Quantum Max Cut on a graph with 14 vertices and 27 edges

On 14 qubits, hᵢⱼ = (1 − SWAPᵢⱼ)/2 projects on a singlet. Bound the top eigenvalue λ of Σ hᵢⱼ over the 27 edges 1–2, 1–4, 1–12, 2–3, 2–6, 2–14, 3–4, 3–12, 4–5, 4–8, 5–6, 5–13, 5–14, 6–7, 6–10, 7–8, 7–9, 7–10, 8–9, 8–13, 9–10, 9–11, 10–11, 11–12, 11–14, 12–13, 13–14.

Bounds are rounded outwards (lower ones down, upper ones up). Percentages come from the printed bounds, and the share of λ that the matching achieves is rounded down.

Any state's score bounds λ from below. A maximum cut, {1,3,6,8,10,11,13,14} | {2,4,5,7,9,12}, misses 4–5, 6–10, 7–9, 8–13, 10–11, 11–14, 13–14, and scores 20/2 as a product state. Singlets on the matching 1–12, 2–14, 3–4, 5–13, 6–10, 7–8, 9–11 leave 1/4 on the other edges, and score 7 + 20/4 = 12.

From above, a star of d edges has Σh ≤ (d+1)/2, so the positive parts of 2⟨h⟩ − 1 form a fractional matching. Its dual, yᵢ + yⱼ ≥ 1 with y = 1/2 on every vertex, gives λ ≤ (27 + 7)/2 = 17.

Squares of Hermitian operators are nonnegative, and expand by h² = h and {hᵢⱼ, hᵢₖ} = (hᵢⱼ + hᵢₖ − hⱼₖ)/2. Images are under the 6 symmetries generated by (1 3) and (2 4 12)(5 13 14)(6 8 11)(7 9 10).
  (2 − (h₁,₂ + h₁,₄ + h₁,₁₂))² = 4 − 2(h₁,₂ + h₁,₄ + h₁,₁₂) − 0.5(h₂,₄ + h₂,₁₂ + h₄,₁₂), weight 69, 2 images
  (9 − 4(h₁,₂ + h₂,₃) − 3(h₂,₆ + h₂,₁₄))² = 81 − 36(h₁,₂ + h₂,₃) − 28.5(h₂,₆ + h₂,₁₄) − 8h₁,₃ − 6(h₁,₆ + h₁,₁₄ + h₃,₆ + h₃,₁₄) − 4.5h₆,₁₄, weight 23, 3 images
  (6 − 2(h₂,₆ + h₆,₇ + h₆,₁₀) − 3h₅,₆)² = 36 − 13(h₂,₆ + h₆,₇ + h₆,₁₀) − 18h₅,₆ − 3(h₂,₅ + h₅,₇ + h₅,₁₀) − 2(h₂,₇ + h₂,₁₀ + h₇,₁₀), weight 24, 3 images
  (7 − 2h₂,₁₄ − 3(h₅,₁₄ + h₁₃,₁₄) − 4h₁₁,₁₄)² = 49 − 14h₂,₁₄ − 19.5(h₅,₁₄ + h₁₃,₁₄) − 24h₁₁,₁₄ − 3(h₂,₅ + h₂,₁₃) − 4h₂,₁₁ − 6(h₅,₁₁ + h₁₁,₁₃) − 4.5h₅,₁₃, weight 22, 3 images
  (3 − 2(h₆,₇ + h₆,₁₀ + h₇,₁₀))² = 9 − 6(h₆,₇ + h₆,₁₀ + h₇,₁₀), weight 109, 3 images
  (3 − 2(h₇,₉ + h₇,₁₀ + h₉,₁₀))² = 9 − 6(h₇,₉ + h₇,₁₀ + h₉,₁₀), weight 44
The weighted sum is ≥ 0, with constant 2×69×4 + 3×23×81 + 3×24×36 + 3×22×49 + 3×109×9 + 44×9 = 15306. Dropping non-edges, each coefficient of −h should reach 966:
  1–2, 1–4, 1–12, 2–3, 3–4, 3–12: 69×2 + 23×36 = 966
  2–6, 4–8, 11–12: 23×28.5 + 24×13 = 967.5
  2–14, 4–5, 12–13: 23×28.5 + 22×14 = 963.5, short by 2.5 each
  5–6, 8–13, 11–14: 24×18 + 22×24 = 960, short by 6 each
  5–13, 5–14, 13–14: 22×4.5 + 2×22×19.5 = 957, short by 9 each
  6–7, 8–9, 10–11: 24×13 + 109×6 = 966
  6–10, 7–8, 9–11: 24×13 + 109×6 = 966
  7–9, 7–10, 9–10: 24×2 + 109×6 + 44×6 = 966
Since h ≤ 1, λ ≤ (15306 + 52.5)/966 < 15.8991.

Diagonalization certifies 13.9636 ≤ λ ≤ 13.9637. Measured from the lower end, the stars are 22% off and these squares 14%. At level k of a hierarchy, a semidefinite program finds the best sum of squares of degree-k polynomials in Paulis or swaps:
  Pauli level 1 (27 moments): λ ≤ 19.9935, 43% off
  swap level 1 (786 moments, 0.5 s): λ ≤ 14.7932, 5.9% off
  Pauli level 2 (786 moments, 1 s): λ ≤ 14.4350, 3.4% off

Uncertified ⟨h⟩ at swap level 1 (in brackets, one of several top eigenstates, symmetrized), for one edge of each symmetry class: 0.62 (0.61) on 1–2, 0.53 (0.48) on 2–6, 0.52 (0.44) on 2–14, 0.66 (0.65) on 5–6, 0.49 (0.45) on 5–13, 0.49 (0.46) on 6–7, 0.50 (0.46) on 6–10, 0.49 (0.49) on 7–9. The relaxation puts 12.065 on the 36 pairs within {5…11,13,14}, where a total spin ≥ 1/2 allows (9 − 1)(9 + 3)/8 = 12. That constraint alone gives 14.7837, closing 1% of the gap.

Total spin 7 scores 0. For each lower total spin S, the top eigenvalue, and its bound from swap level 1 with ⟨hS²⟩ = S(S+1)⟨h⟩ imposed:
  S = 6, irrep [13,1], dimension 14 − 1 = 13: x/2 ≈ 3.248, where x⁴ − 18x³ + 117x² − 324x + 321 = 0; bound 3.571
  S = 5, irrep [12,2], dimension 91 − 14 = 77: 6.280; bound 6.905
  S = 4, irrep [11,3], dimension 364 − 91 = 273: 9.026; bound 9.674
  S = 3, irrep [10,4], dimension 1001 − 364 = 637: 11.119; bound 11.805
  S = 2, irrep [9,5], dimension 2002 − 1001 = 1001: 12.746; bound 13.374
  S = 1, irrep [8,6], dimension 3003 − 2002 = 1001: 13.687; bound 14.393
  S = 0, irrep [7,7], dimension 3432 − 3003 = 429: 13.964; bound 14.771
Only S = 0 and 1 have bounds reaching λ.

By the printed squares alone, the matching achieves 12/15.8991 ≥ 75.4% of λ.